A Delsarte–Yudin test of the harmonic frame {0, 1, 8, 12, 14} modulo 30 as a ground state of −r on ℂP⁴

N = 30 pure states of a system with 5 levels act as classical particles. Unit vectors x and y have the distance r = √(1 − |⟨x,y⟩|²). The energy E sums −r over all 435 pairs, and E₀ is its minimum. The candidate is the states with amplitudes ω^(ja)/√5, where ω = exp(2πi/30), a runs over 0, 1, 8, 12, 14, and j = 0, …, 29.

Bounds are rounded outwards (lower ones down, upper ones up). Unlike other decimals, differences from a bound (also as percentages) use its printed value, and shares of the slack are rounded so that they add up.

Among the a, the differences 1, 2, …, 15 modulo 30 occur 1, 1, 0, 1, 0, 1, 1, 1, 0, 0, 1, 1, 1, 1, 0 times. So |Σ ω^(ja)|² = 4, 6, 4, 6, 9, 0, 4, 6, 4, 1, 4, 0, 4, 6, 9 for j = 1, …, 15, and dividing by 25 gives the squared overlaps.

With t = |⟨x,y⟩|², a pair has f(t) = −(1 − t)^(1/2). The zonal polynomials of ℂP⁴ are P₁ = (5t − 1)/4, P₂ = (21t² − 12t + 1)/10, P₃ = (84t³ − 84t² + 21t − 1)/20, … Decimals are calculated from unrounded values, and then rounded.
t | partners n | f | P₁ | P₂ | P₃
0 | 4 | −1 | −1/4 | 1/10 | −1/20
1/25 | 2 | −0.9797959 | −1/5 | 173/3125 | −1129/78125
4/25 | 12 | −0.9165151 | −1/20 | −239/6250 | 8651/312500
6/25 | 8 | −0.8717798 | 1/20 | −419/6250 | 5669/312500
9/25 | 3 | −0.8 | 1/5 | −187/3125 | −1591/78125
So E/N = ½ Σ n f = −13.16601. The candidate's structure factors S_k = 1 + Σ n P_k are S₁ = 0, S₂ = 42/125, S₃ = 18552/15625, so it's a 1-design. Any configuration's S_k are sums of squares, and for h = Σ c_k P_k,
2E/N = 30c₀ − h(1) + Σ n (f − h) + Σ_(k≥1) c_k S_k.
A bound needs h ≤ f and c₁, c₂, … ≥ 0.

In an ideal 2-design, the 29 partners would have Σt = 5, Σt² = 1. Radau quadrature puts them at 0 and the root of 5t − 1, with weights 4, 25. The divided differences of f at 0, 1/5, 1/5 are
order 0: −1, −0.8944272, −0.8944272
order 1: 0.527864, 0.559017
order 2: 0.1557647
Newton's products expand as
t = 1/5 + (4/5) P₁
t(t − 1/5) = 2/75 + (52/175) P₁ + (10/21) P₂
So h = −0.8902735 + 0.4685756 P₁ + 0.07417369 P₂. The slack f − h = t(t − 1/5)² f⁽³⁾(ξ)/6 is nonnegative, like every derivative of f. Hence E₀/N ≥ (30c₀ − h(1))/2 ≈ (30 × (−0.8902735) − (−0.3475242))/2, and
−13.1804 ≤ E₀/N ≤ −13.1660.

These bounds differ by 0.0144, which is 5.2% of the 0.277 saved over random positions. Of the slack, 0.6% comes from t = 1/25, 1.0% from t = 4/25, 1.1% from t = 6/25, 10.4% from t = 9/25 and 86.9% from S₂. The candidate is not a ground state: numerical descent reaches a verified E/N ≤ −13.1803, which is below the candidate's E/N by 0.0143, or 99% of the gap. So −13.1804 ≤ E₀/N ≤ −13.1803.

Lower degrees give −13.191 (degree 1, contacts at 0.172).